The three lowest ¹P° levels of Li⁺, with all forces screened at κ = 0.004

Two electrons move in continuous space around a fixed nucleus of charge 3. In atomic units,
H = p₁²/2 + p₂²/2 − 3exp(−0.004r₁)/r₁ − 3exp(−0.004r₂)/r₂ + exp(−0.004r₁₂)/r₁₂.
The ¹P° sector has L = 1, odd parity and symmetry in the positions of 1 and 2. Its continuum starts at E∞, the screened 1s energy of Li²⁺. Enclose its lowest levels E₁ ≤ E₂ ≤ E₃, relative to the binding energies Bₖ = E∞ − Eₖ, taking the bound on E₄ from a homotopy.

Bounds and the final ranges are rounded outwards (lower ends down, upper ends up), but Ritz values along the path to the nearest. Gaps, shortfalls and margins come from the printed numbers, unless stated otherwise.

The start. Dropping exp(−0.004r₁₂)/r₁₂ leaves H(0), two electrons in −3exp(−0.004r)/r. Counting nodes in interval arithmetic gives −4.48801199 ≤ E∞ ≤ −4.48801198. Every other orbital lies above −1.2, and twice that exceeds E∞, so below E∞ one electron stays in 1s. Screening raises a level by between 0 and 0.012:
orbital | Coulomb | screened ≥ | Coulomb + 0.012
2p | −1.12500 | −1.11305 | −1.11300
3p | −0.50000 | −0.48811 | −0.48800
4p | −0.28125 | −0.26944 | −0.26925
5p | −0.18000 | −0.16830 | −0.16800
6p | −0.12500 | −0.11342 | −0.11300
7p | −0.09184 | −0.08041 | −0.07984
8p | −0.07031 | −0.05905 | −0.05831
9p | −0.05556 | −0.04448 | −0.04356
10p | −0.04500 | −0.03412 | −0.03300
11p | −0.03719 | −0.02653 | −0.02519
12p | −0.03125 | −0.02082 | −0.01925
Adding E∞, the lowest ¹P° levels of H(0) are at least −5.6011 (1s2p), −4.9762 (1s3p), −4.7575 (1s4p), −4.6564 (1s5p), −4.6015 (1s6p), −4.5685 (1s7p), −4.5471 (1s8p), −4.5325 (1s9p), −4.5222 (1s10p), −4.5146 (1s11p) and −4.5089 (1s12p).

The homotopy. H(t) = H(0) + t exp(−0.004r₁₂)/r₁₂ increases with t, so a lower bound on a level holds for all later t. Each step picks a t at which level j is still under the known bound ρ on level j + 1, and bounds level j by Temple's inequality, Eⱼ ≥ ⟨H⟩ − σ²/(ρ − ⟨H⟩), for a function of 183 terms with variance σ². It starts from H(0)'s level 8, and rounds each bound down:
t | known | ⟨H(t)⟩ | σ² | new
0.35 | E₈ ≥ −4.5325 | −4.53292 | 2.43e-7 | E₇ ≥ −4.5335
0.675 | E₇ ≥ −4.5335 | −4.53426 | 7.03e-7 | E₆ ≥ −4.5352
0.99 | E₆ ≥ −4.5352 | −4.53624 | 1.28e-6 | E₅ ≥ −4.5375
1 | E₅ ≥ −4.5375 | −4.55983 | 3.01e-6 | E₄ ≥ −4.56
So the index falls from 8 to 4, and that level's Ritz value at t = 1 is −4.5599.

The lowest Ritz values along the path, in the homotopy's space of 183 terms:
t | E₁ | E₂ | E₃ | E₄ | E₅
0 | −5.6011 | −4.9761 | −4.7574 | −4.6563 | −4.6014
0.25 | −5.4168 | −4.8959 | −4.7130 | −4.6283 | −4.5823
0.5 | −5.2514 | −4.8232 | −4.6727 | −4.6029 | −4.5650
0.75 | −5.1039 | −4.7581 | −4.6365 | −4.5801 | −4.5495
1 | −4.9734 | −4.7003 | −4.6043 | −4.5599 | −4.5357

Temple and Lehmann. Take the bound on E₄ as ρ = −4.56. No level lies between E₃ and ρ, so (H − E₃)(H + 4.56) ≥ 0. Any ψ with ⟨H⟩ < −4.56 and variance σ² then gives E₃ ≥ ⟨H⟩ − σ²/(−4.56 − ⟨H⟩). Temple's bound uses the third Rayleigh–Ritz function, and Lehmann's the function that maximizes the right-hand side, among
ψ = [w₂P(Ω) + w₁P(Ω − 2)] exp(−3r₁ − 0.38r₂) + w₂P(Ω − 2) exp(−4.5r₁ − 4.5r₂) + (1 ↔ 2),
where wⱼ = xⱼ + iyⱼ, and each P(n) is any polynomial of degree n in r₁, r₂, r₁₂ (absent for n < 0). The table gives the Ritz upper bound, that function's variance, the two lower bounds, and the gap from Lehmann to Ritz.
Ω | terms | Ritz | σ² | Temple | Lehmann | gap/B₃ | seconds
1 | 4 | −0.20 | 6.93 | – | – | – | 0.02
2 | 12 | −4.5927 | 0.00290 | −4.682 | −4.622 | 0.25 | 0.06
3 | 28 | −4.6017 | 0.00428 | −4.71 | −4.6066 | 0.042 | 0.1
4 | 55 | −4.6039 | 0.00239 | −4.659 | −4.6055 | 0.014 | 0.2
5 | 96 | −4.60430 | 8.20e-4 | −4.623 | −4.60468 | 0.0033 | 0.6
6 | 154 | −4.60433 | 2.35e-4 | −4.6097 | −4.60458 | 0.0021 | 2
Up to Ω = 1 the Ritz value exceeds −4.56, so no lower bound is given. Interval arithmetic certifies −4.60458 ≤ E₃ ≤ −4.60433, and the upper bound gives the scale B₃ ≈ 0.1163.

A certificate of 10 terms:
ψ = (1 − 1.35r₂ − 0.0167r₁₂ + 0.388r₂² + 0.00544r₂r₁₂ − 0.0276r₂³ − 0.000376r₂²r₁₂) w₂ exp(−3r₁ − 0.38r₂) + (−4.15r₂ − 3.04r₁ + 0.855r₁₂) w₂ exp(−4.5r₁ − 4.5r₂) + (1 ↔ 2)
has ⟨H⟩ ≈ −4.57882 and σ² ≈ 5.22e-4. Subtracting 5.22e-4/0.01882 gives E₃ ≥ −4.6066, which is 0.020 B₃ short of the upper bound. Refitting without each term in turn, with unrounded coefficients, multiplies the shortfall by 1.1, 1.6, 1.0, 2.9, 1.0, 5.7, 1.0, 1.1, 1.1, 1.0.

What mattered for E₃. With the space at Ω = 5 restricted in one way at a time, the unrounded bounds lie this far from the unrounded Ritz value at Ω = 6, in units of B₃:
restriction | terms | Ritz above | Lehmann below
full space | 96 | 2.9e-4 | 0.0029
without exp(−4.5r₁ − 4.5r₂) | 76 | 0.0014 | 0.0034
no r₁₂ in P | 41 | 0.0033 | 0.0039
even powers of r₁₂ in P | 60 | 0.0013 | 0.0033
P linear in r₁₂ | 68 | 3.6e-4 | 0.0030
P quadratic in r₁₂ | 84 | 2.9e-4 | 0.0029
only the factor w₂ | 76 | 3.8e-4 | 0.0029

Level 2. The lower bound on E₃, rounded down, now serves as ρ = −4.6046, with
ψ = [w₂P(Ω) + w₁P(Ω − 2)] exp(−3r₁ − 1.1r₂) + w₂P(Ω − 2) exp(−4.5r₁ − 4.5r₂) + (1 ↔ 2).
Ω | terms | Ritz | σ² | Temple | Lehmann | gap/B₂ | seconds
1 | 4 | −4.46 | 0.401 | – | – | – | 0.02
2 | 12 | −4.666 | 0.0777 | −6.0 | −4.96 | 1.4 | 0.07
3 | 28 | −4.694 | 0.0236 | −4.96 | −4.723 | 0.14 | 0.1
4 | 55 | −4.6994 | 0.00493 | −4.752 | −4.7023 | 0.014 | 0.3
5 | 96 | −4.70021 | 8.53e-4 | −4.7092 | −4.70051 | 0.0014 | 1
6 | 154 | −4.700309 | 1.02e-4 | −4.7014 | −4.700334 | 1.2e-4 | 2
Up to Ω = 1 the Ritz value exceeds −4.6046, so no lower bound is given. So −4.700334 ≤ E₂ ≤ −4.700309, and the upper bound gives the scale B₂ ≈ 0.2123.

A certificate of 9 terms:
ψ = (1 − 0.38r₂ + 0.26r₁₂ + 0.29r₂² − 0.054r₁r₂ + 0.056r₁r₁₂ − 0.078r₁₂² − 0.11r₂³ + 0.0096r₂r₁₂²) w₂ exp(−3r₁ − 1.1r₂) + (1 ↔ 2)
has ⟨H⟩ ≈ −4.6914 and σ² ≈ 0.00535. Subtracting 0.00535/0.0868 gives E₂ ≥ −4.754, which is 0.25 B₂ short of the upper bound. Refitted without each term in turn, the shortfall grows by factors of 3.4, 1.5, 2.2, 1.9, 1.2, 1.2, 1.8, 5.1, 1.3.

Uncertified moments of three trial functions for E₂, where a cusp is the mean logarithmic slope of ψ at contact:
function | Ritz, Ω = 2 | Lehmann, Ω = 2 | Ritz, Ω = 6
⟨r₁⟩ = ⟨r₂⟩ | 2.547 | 2.645 | 3.404
⟨r₁₂⟩ | 4.625 | 4.817 | 6.331
⟨1/r₁₂⟩ | 0.3118 | 0.2309 | 0.2206
cusp in r₁ (Kato's value: −3) | −3.021 | −3.002 | −2.999

Level 1. The lower bound on E₂, rounded down, now serves as ρ = −4.701, with
ψ = [w₂P(Ω) + w₁P(Ω − 2)] exp(−3r₁ − 1.7r₂) + w₂P(Ω − 2) exp(−4.5r₁ − 4.5r₂) + (1 ↔ 2).
Ω | terms | Ritz | σ² | Temple | Lehmann | gap/B₁ | seconds
0 | 1 | −4.69 | 0.754 | – | – | – | 0.02
1 | 4 | −4.93 | 0.118 | −5.45 | −5.25 | 0.66 | 0.03
2 | 12 | −4.968 | 0.0306 | −5.09 | −4.986 | 0.037 | 0.1
3 | 28 | −4.9728 | 0.00544 | −4.993 | −4.9749 | 0.0043 | 0.2
4 | 55 | −4.97336 | 6.06e-4 | −4.9756 | −4.97356 | 4.1e-4 | 0.4
5 | 96 | −4.973400 | 5.64e-5 | −4.97361 | −4.973421 | 4.3e-5 | 1
6 | 154 | −4.9734030 | 4.18e-6 | −4.973419 | −4.9734049 | 3.9e-6 | 3
Up to Ω = 0 the Ritz value exceeds −4.701, so no lower bound is given. At Ω = 2, by the unrounded values, Lehmann gives up about 0.0049 in ⟨H⟩ to cut σ² from 0.0306 to 0.00572. So −4.9734049 ≤ E₁ ≤ −4.9734030, and the upper bound gives the scale B₁ ≈ 0.4854.

A certificate of 8 terms:
ψ = (1 + 0.74r₂ + 0.46r₁₂ − 0.25r₁r₂ + 0.25r₁r₁₂ − 0.15r₁₂² + 0.23r₂³ + 0.02r₁₂³) w₂ exp(−3r₁ − 1.7r₂) + (1 ↔ 2)
has ⟨H⟩ ≈ −4.97185 and σ² ≈ 0.00302. Subtracting 0.00302/0.27085 gives E₁ ≥ −4.9831, which is 0.020 B₁ short of the upper bound. Refitted without each term in turn, the shortfall grows by factors of 18, 6.2, 4.7, 2.7, 2.7, 1.9, 18, 1.3.

Where the slack in E₁ is. By quadrature, each range of the larger distance holds these shares of the Ritz function's probability and variance:
max(r₁, r₂) | probability at Ω = 5 | σ² at Ω = 2 | σ² at Ω = 5
below 0.2 | < 0.1% | 12.4% | 34.1%
0.2 to 0.7 | 1.0% | 55.2% | 22.1%
0.7 to 3 | 69.1% | 26.0% | 22.2%
3 to 6 | 29.0% | 6.0% | 15.1%
above 6 | 0.9% | 0.4% | 6.5%

What the starting level buys:
start at t = 0 | steps in t | E₄ ≥ | margin over E₃'s upper bound, in B₃
E₄ ≥ −4.6564 | none | −4.6564 | too low
E₅ ≥ −4.6015 | 0.5 | −4.6041 | 0.0020
E₆ ≥ −4.5685 | 0.435, 0.85 | −4.5733 | 0.27
E₇ ≥ −4.5471 | 0.385, 0.75, 1 | −4.5602 | 0.38
E₈ ≥ −4.5325 | 0.35, 0.675, 0.99, 1 | −4.56 | 0.38
E₉ ≥ −4.5222 | 0.315, 0.61, 0.895, 1, 1 | −4.56 | 0.38
E₁₀ ≥ −4.5146 | 0.29, 0.56, 0.815, 1, 1, 1 | −4.56 | 0.38
E₁₁ ≥ −4.5089 | 0.27, 0.52, 0.755, 0.985, 1, 1, 1 | −4.56 | 0.38

What follows. One unit of energy is about 27.211 eV, and the approximate values come from the lower ends. The last 2 columns show how far each lower bound falls short of the best upper one, divided by that level's scale.
k | Bₖ | ≈ Bₖ in eV | H(0) | Lehmann
1 | 0.4853910 to 0.4853930 | 13.2 | 1.3 | 3.9e-6
2 | 0.212297 to 0.212323 | 5.78 | 1.3 | 1.2e-4
3 | 0.11631 to 0.11657 | 3.16 | 1.3 | 0.0021
The fourth ¹P° level is bound by at most 0.072.